Density-matrix bounds for CH₃PH⁻ as C–P–H4 bends, (8e, 8o)

The model geometry is Cs, with these bond lengths in Å: C–P 1.90; C–H1, C–H2 1.11; C–H3 1.10; P–H4 1.45. Angles: H3–C–P 108°, H1–C–P 115°, H4–P–C 94°. Dihedrals: H1–C–P–H4 62°, H3–C–P–H4 180°. From there the angle C–P–H4 is set to θ = 75°, 90°, 105°, 120°, 135°, 150°, 165° and 180°, the two arms turning rigidly. At each point H is the Coulomb Hamiltonian of 8 electrons in the 8 natural orbitals of a ¹A′ CASSCF/cc-pVDZ solution, with 9 inner orbitals (7 a′, 2 a″) kept full. This finite model is defined by its integrals in double precision, and its lower bounds say nothing about the continuum.

Orbitals at 90° (Cs labels; main atomic weights):
1 (a′): σ(C–P, C–H); H1/H2 1s 30%, C 2s 26%, C 2p 18%
2 (a′): σ(C–P, P–H4); P 3p 32%, C 2p 27%, H4 1s 22%
3 (a″): σ(C–H1, C–H2); C 2p 52%, H1/H2 1s 48%
4 (a′): σ(C–P, P–H4); P 3p 37%, C 2p 30%, H4 1s 24%
5 (a′): σ*(C–P); P 3p 44%, C 2s 20%, non-valence 10%
6 (a′): σ*(P–H4); H4 1s 41%, P 3p 41%
7 (a″): σ*(C–H1, C–H2); H1/H2 1s 48%, C 2p 41%, non-valence 10%
8 (a′): σ*(C–H1, C–H2); H1/H2 1s 43%, C 2p 30%

E(θ) is H's lowest singlet eigenvalue, in millihartree (mEh) from −380.879 hartree. The correlation energy will mean its depth below the restricted Hartree–Fock solution of H that is reached from Φ, the closed-shell determinant of these orbitals with most weight in that state. How do the lower bounds hold up along this path, and do MP2 or coupled cluster fall below them?

Energy bounds are rounded outwards (lower ones down, upper ones up), and MP2, CCSD and CCSD(T) energies towards E. The bounds' gaps, and the percentages that follow, come from the printed numbers.

⟨H⟩ is linear in the one- and two-electron density matrices (the moments), so its minimum under conditions that every state obeys is a lower bound, here certified in interval arithmetic. The minimizing moments are called the optimum. With annihilators a, occupations n = a†a and their total N, ⟨B†B⟩ ≥ 0 for any linear combination B of monomials aa (D), a†a† (Q) or a†a (G). For aaa (T1) or a†aa (T2), the three-electron terms cancel in ⟨B†B + BB†⟩ ≥ 0. The moments are spin-invariant, and obey the sum rules ⟨X(N − 8)⟩ = ⟨XS_z⟩ = 0 for X = 1 or a†a.

Full CI gives the trial state Ψ (¹A′), which is numerically exact, so the gaps below are the lower bounds' own slack.
θ | natural occupations | weight of Φ | correlation energy | E ≤
75° | 1.98 1.98 1.98 1.97 0.03 0.02 0.02 0.02 | 0.95 | 76.3 | −61.121
90° | 1.98 1.98 1.98 1.97 0.02 0.02 0.02 0.02 | 0.96 | 74.5 | −74.949
105° | 1.98 1.98 1.98 1.97 0.03 0.02 0.02 0.02 | 0.96 | 74.3 | −73.289
120° | 1.98 1.98 1.98 1.97 0.03 0.02 0.02 0.02 | 0.95 | 75.5 | −59.217
135° | 1.98 1.98 1.97 1.97 0.04 0.02 0.02 0.02 | 0.95 | 77.7 | −34.693
150° | 1.98 1.98 1.97 1.96 0.05 0.02 0.02 0.02 | 0.95 | 81.1 | −1.416
165° | 1.98 1.98 1.96 1.95 0.07 0.02 0.02 0.02 | 0.94 | 85.4 | 37.874
180° | 1.98 1.98 1.97 1.95 0.06 0.02 0.02 0.02 | 0.94 | 83.1 | 74.170

Lower bounds, with each gap as a share of the correlation energy:
θ | DQ | DQG | DQG+T1 | DQG+T1+T2
75° | −312 (329%) | −66.24 (6.7%) | −62.173 (1.4%) | −61.267 (0.19%)
90° | −333 (346%) | −80.05 (6.8%) | −75.986 (1.4%) | −75.085 (0.18%)
105° | −341 (360%) | −78.29 (6.7%) | −74.371 (1.5%) | −73.424 (0.18%)
120° | −340 (372%) | −64.03 (6.4%) | −60.362 (1.5%) | −59.355 (0.18%)
135° | −341 (394%) | −39.48 (6.2%) | −35.912 (1.6%) | −34.837 (0.19%)
150° | −352 (432%) | −6.38 (6.1%) | −2.727 (1.6%) | −1.569 (0.19%)
165° | −362 (468%) | 32.51 (6.3%) | 36.416 (1.7%) | 37.707 (0.20%)
180° | −277 (423%) | 68.40 (6.9%) | 72.674 (1.8%) | 74.002 (0.20%)
mean seconds | 0.2 | 0.3 | 0.7 | 4.8

Next is the DQG optimum, uncertified. An eigenvalue is the least value of a condition's mean square over B with coefficients of norm 1 (– if above −10⁻⁵).
θ | DQG gap | largest difference from Ψ's occupations | T1 eigenvalue | T2 eigenvalue | gap closed by T1
75° | 5.119 | 0.0033 | −0.0037 | −0.0051 | 79%
90° | 5.101 | 0.0033 | −0.0037 | −0.0052 | 80%
105° | 5.001 | 0.0034 | −0.0035 | −0.0056 | 78%
120° | 4.813 | 0.0033 | −0.0033 | −0.0049 | 76%
135° | 4.787 | 0.0038 | −0.0034 | −0.0047 | 75%
150° | 4.964 | 0.0046 | −0.0035 | −0.0051 | 74%
165° | 5.364 | 0.0064 | −0.0038 | −0.0056 | 73%
180° | 5.77 | 0.0038 | −0.0041 | −0.0064 | 74%

At 90°, Ψ has the leading weights |22220000⟩ 0.956, |22020020⟩ 0.0043, |22202000⟩ 0.0035 (digits are occupations of that point's natural orbitals, in order). The DQG optimum violates T1, for example on orbitals 3 [σ(C–H1, C–H2)] and 7, 8 [σ*(C–H1, C–H2)]. Take B₁ = a₈↓a₈↑a₃↑ and B₂ = a₇↓a₇↑a₃↑ (braces are anticommutators).
rounded mean of | Ψ | DQG
{B₁†, B₁} = n₃↑n₈↑n₈↓ + (1−n₃↑)(1−n₈↑)(1−n₈↓) = 1 − n₃↑ − n₈↑ − n₈↓ + n₃↑n₈↑ + n₃↑n₈↓ + n₈↑n₈↓ | 0.0104 | 0.0114
{B₂†, B₂} = n₃↑n₇↑n₇↓ + (1−n₃↑)(1−n₇↑)(1−n₇↓) | 0.0022 | 0.0006
{B₁†, B₂} = [n₃↑ + (1−n₃↑)]a†₈↑a†₈↓a₇↓a₇↑ = a†₈↑a†₈↓a₇↓a₇↑ | 0.0034 | 0.0035
In the last column the cross term's size exceeds the Cauchy–Schwarz limit √(0.0114×0.0006) = 0.0026. For B = B₁ − 3B₂, ⟨B†B + BB†⟩ = 0.0114 + 9×0.0006 − 6×0.0035 = −0.0042, against 0.0098 in Ψ. Alone, this 2×2 block gains next to nothing.

That optimum also violates T2, for example on orbitals 2, 4 [σ(C–P, P–H4)], 5 [σ*(C–P)] and 6 [σ*(P–H4)]. Take B₁ = a†₅↓a₆↑a₄↓ and B₂ = a†₆↓a₆↑a₂↓.
rounded mean of | Ψ | DQG
{B₁†, B₁} = n₄↓(1−n₅↓)n₆↑ + (1−n₄↓)n₅↓(1−n₆↑) = n₅↓ − n₄↓n₅↓ + n₄↓n₆↑ − n₅↓n₆↑ | 0.0124 | 0.0121
{B₂†, B₂} = n₂↓n₆↑(1−n₆↓) + (1−n₂↓)(1−n₆↑)n₆↓ | 0.0015 | 0.0003
{B₁†, B₂} = −[n₆↑ + (1−n₆↑)]a†₄↓a†₆↓a₅↓a₂↓ = −a†₄↓a†₆↓a₅↓a₂↓ | −0.0028 | −0.0033
In the last column the cross term's size exceeds the Cauchy–Schwarz limit √(0.0121×0.0003) = 0.0019. For B = B₁ + 3B₂, ⟨B†B + BB†⟩ = 0.0121 + 9×0.0003 − 6×0.0033 = −0.0050, against 0.0091 in Ψ. Alone, this 2×2 block gains next to nothing.

At 180°, where the DQG gap is largest in mEh, Ψ has the leading weights |22220000⟩ 0.941, |22202000⟩ 0.017, |22111001⟩ 0.0087. The DQG optimum violates T2, for example on orbitals 1 [σ(C–H1, C–H2)] and 6, 7 [σ*(C–H1, C–H2)]. Take B₁ = a†₇↓a₆↑a₁↑ and B₂ = a†₆↓a₇↑a₁↑.
rounded mean of | Ψ | DQG
{B₁†, B₁} = n₁↑n₆↑(1−n₇↓) + (1−n₁↑)(1−n₆↑)n₇↓ = n₇↓ + n₁↑n₆↑ − n₁↑n₇↓ − n₆↑n₇↓ | 0.0103 | 0.0119
{B₂†, B₂} = n₁↑(1−n₆↓)n₇↑ + (1−n₁↑)n₆↓(1−n₇↑) | 0.0027 | 0.0001
{B₁†, B₂} = −[n₁↑ + (1−n₁↑)]a†₆↑a†₆↓a₇↓a₇↑ = −a†₆↑a†₆↓a₇↓a₇↑ | −0.0040 | −0.0040
In the last column the cross term's size exceeds the Cauchy–Schwarz limit √(0.0119×0.0001) = 0.0011. For B = B₁ + 2B₂, ⟨B†B + BB†⟩ = 0.0119 + 4×0.0001 − 4×0.0040 = −0.0037, against 0.0051 in Ψ. Alone, this 2×2 block gives E ≥ 68.43, closing 0.5% of the gap.

That optimum also violates T1, for example on orbitals 2 [σ(C–H1, C–H2)], 4 [σ(C–P, P–H4)] and 6 [σ*(C–H1, C–H2)]. Take B₁ = a₆↓a₄↑a₂↑ and B₂ = a₆↑a₄↓a₂↑.
rounded mean of | Ψ | DQG
{B₁†, B₁} = n₂↑n₄↑n₆↓ + (1−n₂↑)(1−n₄↑)(1−n₆↓) = 1 − n₂↑ − n₄↑ − n₆↓ + n₂↑n₄↑ + n₂↑n₆↓ + n₄↑n₆↓ | 0.0045 | 0.0008
{B₂†, B₂} = n₂↑n₄↓n₆↑ + (1−n₂↑)(1−n₄↓)(1−n₆↑) | 0.0022 | −0.0003
{B₁†, B₂} = [n₂↑ + (1−n₂↑)]a†₄↑a†₆↓a₆↑a₄↓ = a†₄↑a†₆↓a₆↑a₄↓ | 0.0003 | 0.0016
The last column's −0.0003 for B₂ is already impossible, and the cross term makes it worse. For B = B₁ − B₂, ⟨B†B + BB†⟩ = 0.0008 − 0.0003 − 2×0.0016 = −0.0027, against 0.0061 in Ψ. Alone, this 2×2 block gains next to nothing.

MP2, CCSD (iterated from the CISD amplitudes) and CCSD(T) are floating-point values for the same H, on the restricted Hartree–Fock solution that Φ relaxes to.
θ | HOMO–LUMO gap (hartree) | MP2 | CCSD | CCSD(T)
75° | 0.84 | −41.9 | −60.83 | −60.998
90° | 0.94 | −56.4 | −74.67 | −74.829
105° | 0.98 | −54.7 | −72.99 | −73.167
120° | 0.89 | −40.1 | −58.90 | −59.090
135° | 0.80 | −14.4 | −34.34 | −34.558
150° | 0.71 | 20.6 | −1.00 | −1.268
165° | 0.63 | 62.3 | 38.41 | 38.044
180° | 0.67 | 97.3 | 74.79 | 74.345
All the values shown lie above the upper bounds, and so above E.

One point's lower bound and another's upper bound enclose E(180°) − E(90°), which the trial energies put at 149.119.
conditions | at least | at most | width over that
DQG | 68.40 − (−74.949) = 143.349 | 74.170 − (−80.05) = 154.22 | 7.3%
DQG+T1 | 72.674 − (−74.949) = 147.623 | 74.170 − (−75.986) = 150.156 | 1.7%
DQG+T1+T2 | 74.002 − (−74.949) = 148.951 | 74.170 − (−75.085) = 149.255 | 0.20%
DQG+T1 proves that 90° is the lowest of these points in this orbital space, whereas DQG cannot rule out 105°.